A moment hierarchy for Ni₂₄ as a ring of 24 with second-neighbour bonds

All 24 sites are Ni²⁺ (s = 1). H = Σ J Sᵢ·Sⱼ over 48 bonds (model values, cm⁻¹):
J = −8 on 1–3, 1–23, 2–4, 2–24, 3–5, 4–6, 5–7, 6–8, 7–9, 8–10, 9–11, 10–12, 11–13, 12–14, 13–15, 14–16, 15–17, 16–18, 17–19, 18–20, 19–21, 20–22, 21–23, 22–24
J = 4 on the path 1–2–…–24, 1–24
It has 2.8×10¹¹ states and 48 site symmetries. Enclose its ground-state energy E₀.

Bounds are rounded outwards (lower ones down, upper ones up). Gaps and percentages come from the printed bounds.

Luttinger–Tisza. The matrix J has det(x − J) = (x + 24)(x + 8)(x − 4)²(x − 12)²(x − 16)²(x² − 32)²(x² + 16x + 16)²(x⁴ − 448x² + 1536x + 24832)². Its lowest eigenvalue is −24, so J + μ ⪰ 0 for μ = 24. Then H + ½Σ μSᵢ² is a sum of squares, and E₀ ≥ −½Σ μ s(s+1) = −½(24×24×2) ≥ −576.00. With s² instead, unentangled states have ⟨H⟩ ≥ −288.00.

Or split H into solvable pieces and their symmetry images, and add up the minima. S(A) sums the spins on the sites A:
  2 S₁·S(2,24) ≥ −2×1×(2 + 1) = −6 [24 images]
  −8 S₁·S₃ ≥ −8×1×1 = −8 [24 images]
Pairs in several pieces get their full J: 2×2 = 4 on 1–2 (and pairs equivalent by symmetry). So E₀ ≥ −24×6 − 24×8 = −336. Luttinger–Tisza's optimum would make −8 S₁·S₃ ≈ −16.0, below its minimum.

Singlets on 1–24, 2–3, 4–5, 6–7, 8–9, 10–11, 12–13, 14–15, 16–17, 18–19, 20–21, 22–23 give E₀ ≤ −12×8 = −96.

Matrix-product states of spin 0 keeping 10, 30, 100 and 300 multiplets (18 s) certify E₀ ≤ −309.42, −310.06, −310.07 and −310.07. From below, minimize ⟨H⟩ over moments that obey ⟨O†O⟩ ≥ 0 for O in a growing span of operators, and two commutator conditions that any ground state meets. Quadratics are Sᵢ·Sⱼ, Sᵢ×Sⱼ and the symmetric traceless tensors SᵢᵃSⱼᵇ (also with i = j). Gaps are relative to the best trial energy, −310.07:
  the identity and the 24 spins, which is Luttinger–Tisza with the best μ (12 moments, <0.1 s): E₀ ≥ −576.00, gap 86%
  + quadratics on the 48 bonds (142 moments, 0.2 s): E₀ ≥ −314.49, gap 1.4%
  + quadratics on 96 pairs within distance 2 (355 moments, 0.6 s): E₀ ≥ −312.77, gap 0.87%
  + quadratics on all 276 pairs (918 moments, 6 s): E₀ ≥ −311.44, gap 0.44%
  + ⟨[H, Sᵢ·Sⱼ×Sₖ]⟩ = 0 (918 moments, 5 s): E₀ ≥ −311.26, gap 0.38%
  + ⟨[O†, [H, O]]⟩ ≥ 0 (918 moments, 18 s): E₀ ≥ −311.09, gap 0.33%
  + Sᵢ(Sⱼ·Sₖ) and Sᵢ·Sⱼ×Sₖ on connected sites (2726 moments, 51 s): E₀ ≥ −310.32, gap 0.081%
So −12.930 ≤ E₀/24 ≤ −12.919. Entanglement gains at least −288 + 310.07 = 22.07 cm⁻¹, and the enclosure's width, 0.25, is 1.1% of that.

The quadratics gain 264.56 in reaching −311.44. That bound falls to −331.42 (8% of the gain lost) without Sᵢ·Sⱼ, falls to −406.91 (36% of the gain lost) without Sᵢ×Sⱼ and barely changes without the tensors.

Uncertified mean ⟨Sᵢ·Sⱼ⟩ in the last relaxation (trial state in brackets), for 216 of the 276 pairs:
  distance 1: −1.300 (−1.297) on 24 pairs like 1–2, 0.966 (0.966) on 24 pairs like 1–3
  distance 2: −1.036 (−1.036) on 24 pairs like 1–4, 0.902 (0.903) on 24 pairs like 1–5
  distance 3: −0.915 (−0.917) on 24 pairs like 1–6, 0.850 (0.851) on 24 pairs like 1–7
  distance 4: −0.851 (−0.854) on 24 pairs like 1–8
  distance 5: −0.815 (−0.819) on 24 pairs like 1–10
  distance 6: −0.799 (−0.804) on 24 pairs like 1–12
The pieces' gap of 8.4% arises as the trial state's unrounded correlations give 2 S₁·S(2,24) ≈ −5.19 against −6 and −8 S₁·S₃ ≈ −7.73 against −8.

With ⟨H⟩ at most the trial energy, quadratics and commutators certify that in any ground state ⟨Sᵢ·Sⱼ⟩, averaged over the 24 pairs like 1–3, is in [0.952, 0.975], out of [−2, 1]. Likewise S(S+1) ≤ 3, so the total spin is at most 1. As no loop is frustrated, Lieb–Mattis does better, and gives exactly 0.